Density-matrix bounds for the H₆²⁺ chain as it expands, (4e, 6o)

The 6 protons lie in order on a line, with the spacing r = 0.8, 1, 1.3, 1.6, 2, 2.5 and 3 Å. At each point H is the Coulomb Hamiltonian of 4 electrons in all 6 orbitals of STO-6G, taken as natural orbitals of the lowest ¹Ag. This finite model is defined by its integrals in double precision, and its lower bounds say nothing about the continuum.

Orbitals at 1 Å (D2h labels; main atomic weights):
1 (ag): σ; H3/H4 1s 56%, H2/H5 1s 34%
2 (b₁u): σ; H2/H5 1s 56%, H1/H6 1s 30%
3 (ag): mixed σ; H1/H6 1s 41%, H3/H4 1s 38%
4 (b₁u): σ*; H3/H4 1s 65%, H1/H6 1s 35%
5 (ag): σ*; H1/H6 1s 50%, H2/H5 1s 45%
6 (b₁u): σ*; H2/H5 1s 44%, H1/H6 1s 35%

E(r) is H's lowest singlet eigenvalue, in millihartree (mEh) from −2.153 hartree. The correlation energy will mean its depth below the restricted Hartree–Fock solution of H that is reached from Φ, the closed-shell determinant of these orbitals with most weight in that state. How do the lower bounds hold up along this path, and do MP2 or coupled cluster fall below them?

Energy bounds are rounded outwards (lower ones down, upper ones up), and MP2, CCSD and CCSD(T) energies towards E. The bounds' gaps, and the percentages that follow, come from the printed numbers.

⟨H⟩ is linear in the one- and two-electron density matrices (the moments), so its minimum under conditions that every state obeys is a lower bound, here certified in interval arithmetic. The minimizing moments are called the optimum. With annihilators a, occupations n = a†a and their total N, ⟨B†B⟩ ≥ 0 for any linear combination B of monomials aa (D), a†a† (Q) or a†a (G). For aaa (T1) or a†aa (T2), the three-electron terms cancel in ⟨B†B + BB†⟩ ≥ 0. The moments are spin-invariant, and obey the sum rules ⟨X(N − 4)⟩ = ⟨XS_z⟩ = 0 for X = 1 or a†a.

Full CI gives the trial state Ψ (¹Ag), which is numerically exact, so the gaps below are the lower bounds' own slack.
r | natural occupations | weight of Φ | correlation energy | E ≤
0.8 Å | 1.97 1.91 0.09 0.02 0.00 0.00 | 0.94 | 63.9 | −0.918
1 Å | 1.94 1.86 0.14 0.04 0.01 0.01 | 0.90 | 83.8 | −86.341
1.3 Å | 1.87 1.77 0.24 0.09 0.02 0.02 | 0.82 | 120 | −25.298
1.6 Å | 1.77 1.64 0.35 0.17 0.04 0.03 | 0.72 | 167 | 82.452
2 Å | 1.58 1.46 0.51 0.33 0.06 0.05 | 0.56 | 244 | 195.543
2.5 Å | 1.35 1.28 0.69 0.58 0.06 0.05 | 0.41 | 336 | 266.55
3 Å | 1.18 1.15 0.84 0.79 0.02 0.02 | 0.31 | 399 | 290.98

Lower bounds, with each gap as a share of the correlation energy:
r | DQ | DQG | DQG+T1 | DQG+T1+T2
0.8 Å | −54.5 (84%) | −3.23 (3.6%) | −2.143 (1.9%) | −0.937 (0.030%)
1 Å | −165.6 (95%) | −90.41 (4.9%) | −88.39 (2.4%) | −86.397 (0.067%)
1.3 Å | −186.8 (135%) | −33.90 (7.2%) | −28.99 (3.1%) | −25.538 (0.20%)
1.6 Å | −146 (137%) | 67.32 (9.1%) | 76.78 (3.4%) | 81.772 (0.41%)
2 Å | −62 (106%) | 175.4 (8.3%) | 187.88 (3.1%) | 193.849 (0.69%)
2.5 Å | 20 (73%) | 249.71 (5.0%) | 255.45 (3.3%) | 262.64 (1.2%)
3 Å | 67 (56%) | 276.10 (3.7%) | 277.07 (3.5%) | 283.54 (1.9%)
mean seconds | 0.05 | 0.07 | 0.1 | 0.6

Next is the DQG optimum, uncertified. An eigenvalue is the least value of a condition's mean square over B with coefficients of norm 1 (– if above −10⁻⁵). At 2 Å, 2.5 Å and 3 Å another singlet is so close that the optimum may resemble a mixture of states.
r | DQG gap | largest difference from Ψ's occupations | T1 eigenvalue | T2 eigenvalue | gap closed by T1
0.8 Å | 2.312 | 0.0031 | −0.0025 | −0.0040 | 47%
1 Å | 4.069 | 0.0089 | −0.0057 | −0.0088 | 50%
1.3 Å | 8.602 | 0.031 | −0.016 | −0.023 | 57%
1.6 Å | 15.132 | 0.083 | −0.036 | −0.045 | 63%
2 Å | 20.143 | 0.16 | −0.067 | −0.081 | 62%
2.5 Å | 16.84 | 0.20 | −0.077 | −0.10 | 34%
3 Å | 14.88 | 0.29 | −0.056 | −0.13 | 6.5%

At 1 Å, Ψ has the leading weights |220000⟩ 0.902, |202000⟩ 0.047, |111100⟩ 0.024 (digits are occupations of that point's natural orbitals, in order). The DQG optimum violates T2, for example on orbitals 2 [σ], 3 [mixed σ] and 4 [σ*]. Take B₁ = a†₂↓a₄↑a₂↑ and B₂ = a†₃↓a₄↑a₃↑ (braces are anticommutators).
rounded mean of | Ψ | DQG
{B₁†, B₁} = n₂↑(1−n₂↓)n₄↑ + (1−n₂↑)n₂↓(1−n₄↑) = n₂↓ − n₂↑n₂↓ + n₂↑n₄↑ − n₂↓n₄↑ | 0.0068 | 0.0036
{B₂†, B₂} = n₃↑(1−n₃↓)n₄↑ + (1−n₃↑)n₃↓(1−n₄↑) | 0.0050 | 0.0029
{B₁†, B₂} = [n₄↑ + (1−n₄↑)]a†₂↑a†₃↓a₃↑a₂↓ = a†₂↑a†₃↓a₃↑a₂↓ | 0.0037 | 0.0042
In the last column the cross term's size exceeds the Cauchy–Schwarz limit √(0.0036×0.0029) = 0.0032. For B = B₁ − B₂, ⟨B†B + BB†⟩ = 0.0036 + 0.0029 − 2×0.0042 = −0.0019, against 0.0044 in Ψ. Alone, this 2×2 block gives E ≥ −90.39, closing 0.5% of the gap.

That optimum also violates T1, for example on orbitals 1, 2 [σ], 3 [mixed σ] and 4 [σ*]. Take B₁ = a₄↑a₁↓a₁↑, B₂ = a₃↑a₂↓a₁↑ and B₃ = a₃↓a₂↑a₁↑.
rounded mean of | Ψ | DQG
{B₁†, B₁} = n₁↑n₁↓n₄↑ + (1−n₁↑)(1−n₁↓)(1−n₄↑) = 1 − n₁↑ − n₁↓ − n₄↑ + n₁↑n₁↓ + n₁↑n₄↑ + n₁↓n₄↑ | 0.01379 | 0.01528
{B₂†, B₂} = n₁↑n₂↓n₃↑ + (1−n₁↑)(1−n₂↓)(1−n₃↑) | 0.00673 | 0.00536
{B₃†, B₃} = n₁↑n₂↑n₃↓ + (1−n₁↑)(1−n₂↑)(1−n₃↓) | 0.00406 | 0.00381
{B₁†, B₂} = [n₁↑ + (1−n₁↑)]a†₁↓a†₄↑a₃↑a₂↓ = a†₁↓a†₄↑a₃↑a₂↓ | 0.00578 | 0.00470
{B₁†, B₃} = [n₁↑ + (1−n₁↑)]a†₁↓a†₄↑a₃↓a₂↑ = a†₁↓a†₄↑a₃↓a₂↑ | 0.00651 | 0.00706
{B₂†, B₃} = [n₁↑ + (1−n₁↑)]a†₂↓a†₃↑a₃↓a₂↑ = a†₂↓a†₃↑a₃↓a₂↑ | 0.00373 | 0.00425
For B = B₁ + B₂ − 3B₃, the last column gives ⟨B†B + BB†⟩ = 0.01528 + 0.00536 + 9×0.00381 + 2×0.00470 − 6×0.00706 − 6×0.00425 = −0.00353, against 0.00718 in Ψ. Alone, this 3×3 block gains next to nothing.

At 2 Å, where the DQG gap is largest in mEh, Ψ has the leading weights |220000⟩ 0.564, |111100⟩ 0.145, |202000⟩ 0.125. The DQG optimum violates T2, for example on orbitals 1, 2 [σ], 3 [mixed σ] and 4 [σ*]. Take B₁ = a†₂↓a₃↑a₁↑, B₂ = a†₁↓a₄↑a₁↑ and B₃ = a†₁↓a₂↑a₁↑.
rounded mean of | Ψ | DQG
{B₁†, B₁} = n₁↑(1−n₂↓)n₃↑ + (1−n₁↑)n₂↓(1−n₃↑) = n₂↓ − n₁↑n₂↓ + n₁↑n₃↑ − n₂↓n₃↑ | 0.189 | 0.231
{B₂†, B₂} = n₁↑(1−n₁↓)n₄↑ + (1−n₁↑)n₁↓(1−n₄↑) | 0.108 | 0.057
{B₃†, B₃} = n₁↑(1−n₁↓)n₂↑ + (1−n₁↑)n₁↓(1−n₂↑) | 0.017 | 0.023
{B₁†, B₂} = −[n₁↑ + (1−n₁↑)]a†₁↓a†₃↑a₄↑a₂↓ = −a†₁↓a†₃↑a₄↑a₂↓ | 0.130 | 0.088
{B₁†, B₃} = [n₁↑ + (1−n₁↑)]a†₁↓a†₃↑a₂↓a₂↑ = a†₁↓a†₃↑a₂↓a₂↑ | −0.001 | 0.071
{B₂†, B₃} = [n₁↑(1−n₁↓) − (1−n₁↑)n₁↓]a†₄↑a₂↑ = (n₁↑ − n₁↓)a†₄↑a₂↑ | −0.002 | −0.017
For B = B₁ − 2B₂ − 2B₃, the last column gives ⟨B†B + BB†⟩ = 0.231 + 4×0.057 + 4×0.023 − 4×0.088 − 4×0.071 − 8×0.017 = −0.221, against 0.157 in Ψ. Alone, this 3×3 block gives E ≥ 175.97, closing 2.8% of the gap.

That optimum also violates T1, for example on orbitals 1, 2 [σ], 3 [mixed σ] and 4 [σ*]. Take B₁ = a₄↑a₂↓a₂↑, B₂ = a₃↑a₂↑a₁↓ and B₃ = a₄↑a₃↑a₁↓.
rounded mean of | Ψ | DQG
{B₁†, B₁} = n₂↑n₂↓n₄↑ + (1−n₂↑)(1−n₂↓)(1−n₄↑) = 1 − n₂↑ − n₂↓ − n₄↑ + n₂↑n₂↓ + n₂↑n₄↑ + n₂↓n₄↑ | 0.208 | 0.268
{B₂†, B₂} = n₁↓n₂↑n₃↑ + (1−n₁↓)(1−n₂↑)(1−n₃↑) | 0.110 | 0.068
{B₃†, B₃} = n₁↓n₃↑n₄↑ + (1−n₁↓)(1−n₃↑)(1−n₄↑) | 0.032 | 0.038
{B₁†, B₂} = −[n₂↑ + (1−n₂↑)]a†₂↓a†₄↑a₃↑a₁↓ = −a†₂↓a†₄↑a₃↑a₁↓ | 0.130 | 0.088
{B₁†, B₃} = [n₄↑ + (1−n₄↑)]a†₂↑a†₂↓a₃↑a₁↓ = a†₂↑a†₂↓a₃↑a₁↓ | −0.001 | 0.071
{B₂†, B₃} = −[n₁↓n₃↑ − (1−n₁↓)(1−n₃↑)]a†₂↑a₄↑ = (1 − n₁↓ − n₃↑)a†₂↑a₄↑ | 0.000 | −0.024
For B = B₁ − 2B₂ − 2B₃, the last column gives ⟨B†B + BB†⟩ = 0.268 + 4×0.068 + 4×0.038 − 4×0.088 − 4×0.071 − 8×0.024 = −0.136, against 0.260 in Ψ. Alone, this 3×3 block gives E ≥ 175.78, closing 1.9% of the gap.

At 3 Å, Ψ has the leading weights |220000⟩ 0.312, |111100⟩ 0.239, |202000⟩ 0.146. The DQG optimum violates T2, for example on orbitals 2 [σ], 3 [mixed σ] and 4 [σ*]. Take B₁ = a†₂↓a₄↑a₃↑, B₂ = a†₃↓a₄↑a₂↑ and B₃ = a†₄↓a₃↑a₂↑.
rounded mean of | Ψ | DQG
{B₁†, B₁} = (1−n₂↓)n₃↑n₄↑ + n₂↓(1−n₃↑)(1−n₄↑) = n₂↓ − n₂↓n₃↑ − n₂↓n₄↑ + n₃↑n₄↑ | 0.453 | 0.313
{B₂†, B₂} = n₂↑(1−n₃↓)n₄↑ + (1−n₂↑)n₃↓(1−n₄↑) | 0.275 | 0.269
{B₃†, B₃} = n₂↑n₃↑(1−n₄↓) + (1−n₂↑)(1−n₃↑)n₄↓ | 0.020 | 0.010
{B₁†, B₂} = −[n₄↑ + (1−n₄↑)]a†₃↑a†₃↓a₂↓a₂↑ = −a†₃↑a†₃↓a₂↓a₂↑ | 0.346 | 0.235
{B₁†, B₃} = [n₃↑ + (1−n₃↑)]a†₄↑a†₄↓a₂↓a₂↑ = a†₄↑a†₄↓a₂↓a₂↑ | −0.083 | 0.057
{B₂†, B₃} = −[n₂↑ + (1−n₂↑)]a†₄↑a†₄↓a₃↓a₃↑ = −a†₄↑a†₄↓a₃↓a₃↑ | −0.067 | −0.022
For B = B₁ − B₂ − 2B₃, the last column gives ⟨B†B + BB†⟩ = 0.313 + 0.269 + 4×0.010 − 2×0.235 − 4×0.057 − 4×0.022 = −0.164, against 0.180 in Ψ. Alone, this 3×3 block gives E ≥ 276.12, closing 0.1% of the gap.

MP2, CCSD (iterated from the CISD amplitudes) and CCSD(T) are floating-point values for the same H, on the restricted Hartree–Fock solution that Φ relaxes to. A value below a lower bound is marked with the first rung that shows it. A – means that the method was not run, the reference being too poor, or did not converge. Unmarked values lie above E.
r | HOMO–LUMO gap (hartree) | MP2 | CCSD | CCSD(T)
0.8 Å | 0.56 | 19.4 | −0.58 | −0.856
1 Å | 0.44 | −58.3 | −85.83 | −86.297
1.3 Å | 0.33 | 15.2 | −24.77 | −25.63 < DQG+T1+T2
1.6 Å | 0.26 | 135.6 | 81.70 < DQG+T1+T2 | 80.3 < DQG+T1+T2
2 Å | 0.19 | 255.1 | 186.6 < DQG+T1 | 184.6 < DQG+T1
2.5 Å | 0.14 | 282.7 | – | –
3 Å | 0.11 | 193.9 < DQG | – | –
CCSD(T) is below this H's exact energy at 1.3 Å, 1.6 Å and 2 Å, at 2 Å by at least 193.849 − 184.6 = 9.249 mEh (3.8% of the correlation energy). CCSD is below this H's exact energy at 1.6 Å and 2 Å, at 2 Å by at least 193.849 − 186.6 = 7.249 mEh (3.0% of the correlation energy). MP2 is below this H's exact energy at 3 Å, by at least 283.54 − 193.9 = 89.64 mEh (22% of the correlation energy).

One point's lower bound and another's upper bound enclose E(3 Å) − E(1 Å), which the trial energies put at 377.321.
conditions | at least | at most | width over that
DQG | 276.10 − (−86.341) = 362.441 | 290.98 − (−90.41) = 381.39 | 5.0%
DQG+T1 | 277.07 − (−86.341) = 363.411 | 290.98 − (−88.39) = 379.37 | 4.2%
DQG+T1+T2 | 283.54 − (−86.341) = 369.881 | 290.98 − (−86.397) = 377.377 | 2.0%
DQG proves that 1 Å is the lowest of these points in this orbital space, whereas DQ cannot rule out 1.3 Å or 1.6 Å.